An image state above a dielectric film

A film of thickness d = 5 and permittivity 11/9 lies on a metal, so v = 0.025/z + 0.2475Σ (−0.1)ⁿ⁻¹/(z + 5n) over n ≥ 1. In atomic units H = −½ d²/dz² + V on the continuum z > 0, with a hard wall at 0 and V = −v. Enclose E, the second level.

Bounds are rounded outwards (lower ones down, upper ones up), and coefficients so as to raise the parabola. Gaps and percentages come from the printed numbers.

Near 0, v ≈ 0.025/z + 0.04718, and far out v ≈ 0.25/z − (45/44)/z². Since V ≥ −0.25/z, the Coulomb level with one node, n = 2, gives E ≥ −0.25²/(2·2²) = −1/128. V is concave in z², so it lies below the parabola −0.006 + 0.0000005878z² that touches at z = 57. Its frequency is ω = √0.0000011756, so E ≤ −0.006 + 3.5ω ≤ −0.0022.

Some values, each from the unrounded v:
z | z·v | V | parabola
1 | 0.0641 | −0.0641 | −0.00600
4 | 0.128 | −0.0321 | −0.00599
10 | 0.179 | −0.0179 | −0.00594
20 | 0.208 | −0.0104 | −0.00576
30 | 0.220 | −0.00734 | −0.00547
40 | 0.227 | −0.00567 | −0.00506
60 | 0.234 | −0.00390 | −0.00388
100 | 0.240 | −0.00240 | −1.22e-4
200 | 0.245 | −0.00122 | 0.0175

Temple's E ≥ ⟨H⟩ − variance/(ρ − ⟨H⟩) needs a floor ρ under all but two levels. Counting nodes in a staircase below V gives ρ = −0.00236.

Lehmann's and Ritz's bounds from z (1 + (α − 0.025)z)exp(−αz), with a geometric sequence of α chosen afresh in each row. The moments (uncertified) are Ritz's, and the variance is that of the mixture with the highest Temple bound. Gaps are relative to the binding at the best upper bound.
functions | first α | ratio | ⟨z⟩ | ⟨v⟩ | variance | lower | upper | gap/binding | seconds, given the α
2 | 0.089 | 1.3 | 38.7 | 0.00744 | 8.6e-8 | −0.004425 | −0.004380 | 0.010 | 0.02
3 | 0.076 | 1.5 | 40.1 | 0.00733 | 2.1e-8 | −0.0043865 | −0.0043777 | 0.0020 | 0.02
4 | 0.09 | 1.3 | 38.9 | 0.00746 | 1.5e-9 | −0.00438407 | −0.00438344 | 1.4e-4 | 0.02
6 | 0.09 | 1.2 | 39.0 | 0.00744 | 2.2e-10 | −0.004383727 | −0.004383669 | 1.3e-5 | 0.03
9 | 0.09 | 1.2 | 39.0 | 0.00744 | 1.2e-12 | −0.00438367083 | −0.00438367065 | 4.1e-8 | 0.03

So −0.00438367083 ≤ E ≤ −0.00438367065. Half of the variance comes from z < 2.9 with two functions, and from z < 77 with 9. Relative to the binding energy, the earlier lower bound falls short of the best upper one by 78% (Coulomb). The state is bound by about 119 meV, 2.1 nm above the wall on average.

Some low levels:
level | parabola | lower | upper
1 | −0.00812 | −0.0114560 | −0.0114559
2 | −0.0022 | −0.0043837 | −0.0043836
3 | −0.000969 | −0.0023135 | −0.0023134
4 | −0.000535 | −0.0014284 | −0.0014282
The first two levels' upper bounds give binding energies in the ratio 2.6, against 4 for 1/z.